Critical couplings of the finite-range well (1 − r)(1 + 4r) in four dimensions, from Birman–Schwinger traces

In the continuum in four dimensions, H = −∇² − g v(r) (ħ = 1, mass ½), with v(r) = (1 − r)(1 + 4r) for r < 1 and v = 0 beyond. Bound states with ℓ = 0 appear at couplings g₁ < g₂ < …. Bound the first two from the sums Tₙ = Σⱼ gⱼ⁻ⁿ, then repeat for ℓ = 1 and for ℓ = 2.

Bounds are rounded outwards (lower ones down, upper ones up). Percentages come from the printed numbers.

At zero energy the radial function is f, with f″ + 3f′/r = −g v f and f(0) = 1. It joins 1/r² at r = 1 when the Jost function D(g) = f(1) + f′(1)/2 vanishes. In f = Σ(−g)ⁿfₙ, with f₀ = 1, the step from v fₙ to fₙ₊₁ turns r^p into r^(p+2)/((p + 2)(p + 4)). With D = Σ(−g)ⁿdₙ, so that dₙ₊₁ = ∫₀¹ r v fₙ dr/2:

v f₀ = 1 + 3r − 4r²
f₁ = r²/8 + r³/5 − r⁴/6
d₁ = 1/4 + 1/2 − 1/2 = 1/4 = 0.25
v f₁ = r²/8 + 23r³/40 − r⁴/15 − 13r⁵/10 + 2r⁶/3
f₂ = r⁴/192 + 23r⁵/1400 − r⁶/720 − 13r⁷/630 + r⁸/120
d₂ = 1/64 + 23/400 − 1/180 − 13/140 + 1/24 = 1651/100800 ≈ 0.01637897
v f₂ = r⁴/192 + 359r⁵/11200 + 341r⁶/12600 − 2281r⁷/25200 − 121r⁸/2520 + 271r⁹/2520 − r¹⁰/30
f₃ = r⁶/9216 + 359r⁷/705600 + 341r⁸/1008000 − 2281r⁹/2494800 − 121r¹⁰/302400 + 271r¹¹/360360 − r¹²/5040
d₃ = 135479/279417600 ≈ 0.0004848621
d₄ ≈ 8.143099×10⁻⁶, d₅ ≈ 8.799190×10⁻⁸, d₆ ≈ 6.626899×10⁻¹⁰

Decimals are shown rounded, and later steps use unrounded values. D is the determinant Π(1 − g/gⱼ) of a positive kernel, so T₁ = d₁, T₂ = d₁T₁ − 2d₂, and so on by Newton's identities:

T₂ = 1/16 − 1651/50400 = 1499/50400 ≈ 0.02974206
T₃ = 1499/201600 − 1651/403200 + 135479/93139200 = 111659/23284800 ≈ 0.004795360
T₄ ≈ 0.001198840 − 0.0004871443 + 0.0001212155 − 0.00003257240 ≈ 0.0008003388
T₅ ≈ 0.0001343666, T₆ ≈ 0.00002258385

Positivity means Tₙ^(−1/n) < g₁ < Tₙ₋₁/Tₙ. By Bonferroni's inequalities, the first zero of D cut off at order n is a lower bound for odd n and an upper one for even n. A validated node count gives 5.94801557 < g₁ < 5.94801558, and brackets give each printed bound's relative error, from the middle of that interval.

n | Tₙ^(−1/n) | Tₙ₋₁/Tₙ | zero at order n
1 | 4.00 (33%) | none | 4.00 (33%)
2 | 5.79 (2.7%) | 8.41 (41%) | none
3 | 5.930 (0.30%) | 6.21 (4.4%) | 5.858 (1.5%)
4 | 5.9454 (0.044%) | 5.992 (0.74%) | 5.9544 (0.11%)
5 | 5.94759 (0.0072%) | 5.9564 (0.14%) | 5.94773 (0.0048%)
6 | 5.947945 (0.0012%) | 5.9497 (0.028%) | 5.9480250 (0.00016%)

Four traces also define a 2×2 Ritz problem, (T₁ − gT₂)(T₃ − gT₄) = (T₂ − gT₃)², or g² − 71.09285g + 388.8025 = 0. Its roots G₁ ≈ 5.9703 and G₂ ≈ 65.123 give g₁ ≤ 5.971, 1.9 times closer than T₃/T₄, and g₂ ≤ 65.2. Taking G₂⁻⁴ ≈ 5.56×10⁻⁸ out of T₄ raises that trace's bound from 5.94540 to g₁ ≥ 5.94550, which removes 3.8% of its error. Taking G₁⁻² ≈ 0.028055 out of T₂ gives g₂ ≥ 24.3, which is 17% below the node count's g₂ ≈ 29.288.

For ℓ = 1, the divisor is (p + 2)(p + 6) and D = f(1) + f′(1)/4:
v f₀ = 1 + 3r − 4r²
f₁ = r²/12 + r³/7 − r⁴/8
d₁ = 1/8 + 1/4 − 1/4 = 1/8 = 0.125
v f₁ = r²/12 + 11r³/28 − 5r⁴/168 − 53r⁵/56 + r⁶/2
f₂ = r⁴/384 + 11r⁵/1260 − r⁶/2016 − 53r⁷/4312 + r⁸/192
d₂ = 1/192 + 11/560 − 5/4032 − 53/1568 + 1/64 = 767/141120 ≈ 0.005435091
v f₂ = r⁴/384 + 667r⁵/40320 + 11r⁶/720 − 37799r⁷/776160 − 9215r⁸/310464 + 2235r⁹/34496 − r¹⁰/48
f₃ = r⁶/23040 + 667r⁷/3104640 + 11r⁸/69120 − 37799r⁹/90810720 − 1843r¹⁰/8692992 + 149r¹¹/379456 − r¹²/9216
d₃ = 296071/2458874880 ≈ 0.0001204091
d₄ ≈ 1.616899×10⁻⁶
T₂ = 1/64 − 767/70560 = 671/141120 ≈ 0.004754819
T₃ = 671/1128960 − 767/1128960 + 296071/819624960 = 45275/163924992 ≈ 0.0002761934
T₄ ≈ 0.00003452417 − 0.00002584287 + 0.00001505114 − 6.467595×10⁻⁶ ≈ 0.00001726485
Then g² − 145.4532g + 2051.475 = 0, so 15.514 ≤ g₁ ≤ 15.83 and, from T₂, 36.2 ≤ g₂ ≤ 129.7.

For ℓ = 2, the divisor is (p + 2)(p + 8) and D = f(1) + f′(1)/6:
v f₀ = 1 + 3r − 4r²
f₁ = r²/16 + r³/9 − r⁴/10
d₁ = 1/12 + 1/6 − 1/6 = 1/12 ≈ 0.08333333
v f₁ = r²/16 + 43r³/144 − r⁴/60 − 67r⁵/90 + 2r⁶/5
f₂ = r⁴/640 + 43r⁵/7920 − r⁶/4320 − 67r⁷/8190 + r⁸/280
d₂ = 1/384 + 43/4320 − 1/2160 − 67/3780 + 1/120 = 109/40320 ≈ 0.002703373
v f₂ = r⁴/640 + 641r⁵/63360 + 233r⁶/23760 − 14699r⁷/480480 − 197r⁸/9828 + 1423r⁹/32760 − r¹⁰/70
f₃ = r⁶/46080 + 641r⁷/5765760 + 233r⁸/2661120 − 14699r⁹/64864800 − 197r¹⁰/1572480 + 1423r¹¹/6126120 − r¹²/15120
d₃ = 9901/207567360 ≈ 0.00004770018
d₄ ≈ 5.321423×10⁻⁷
T₂ = 1/144 − 109/20160 = 31/20160 ≈ 0.001537698
T₃ = 31/241920 − 109/483840 + 9901/69189120 = 53/1153152 ≈ 0.00004596098
T₄ ≈ 3.8300820×10⁻⁶ − 4.1569724×10⁻⁶ + 3.9750148×10⁻⁶ − 2.1285692×10⁻⁶ ≈ 1.519555×10⁻⁶
Then g² − 249.5722g + 6536.706 = 0, so 28.48 ≤ g₁ ≤ 29.8 and, from T₃, 50.1 ≤ g₂ ≤ 220.

In these two cases node counts give g₁ ≈ 15.561 and 28.716, and g₂ ≈ 47.386 and 68.893, so g₂/g₁ goes from 4.92 to 3.05 and 2.40. Bargmann's 1/T₁ now falls short of g₁ by 49% and 58%, and T₂^(−1/2) by 6.8% and 11%. These intervals don't order the second ℓ = 0 level and the first ℓ = 2 level, which the node count puts at g ≈ 29.288 and 28.716.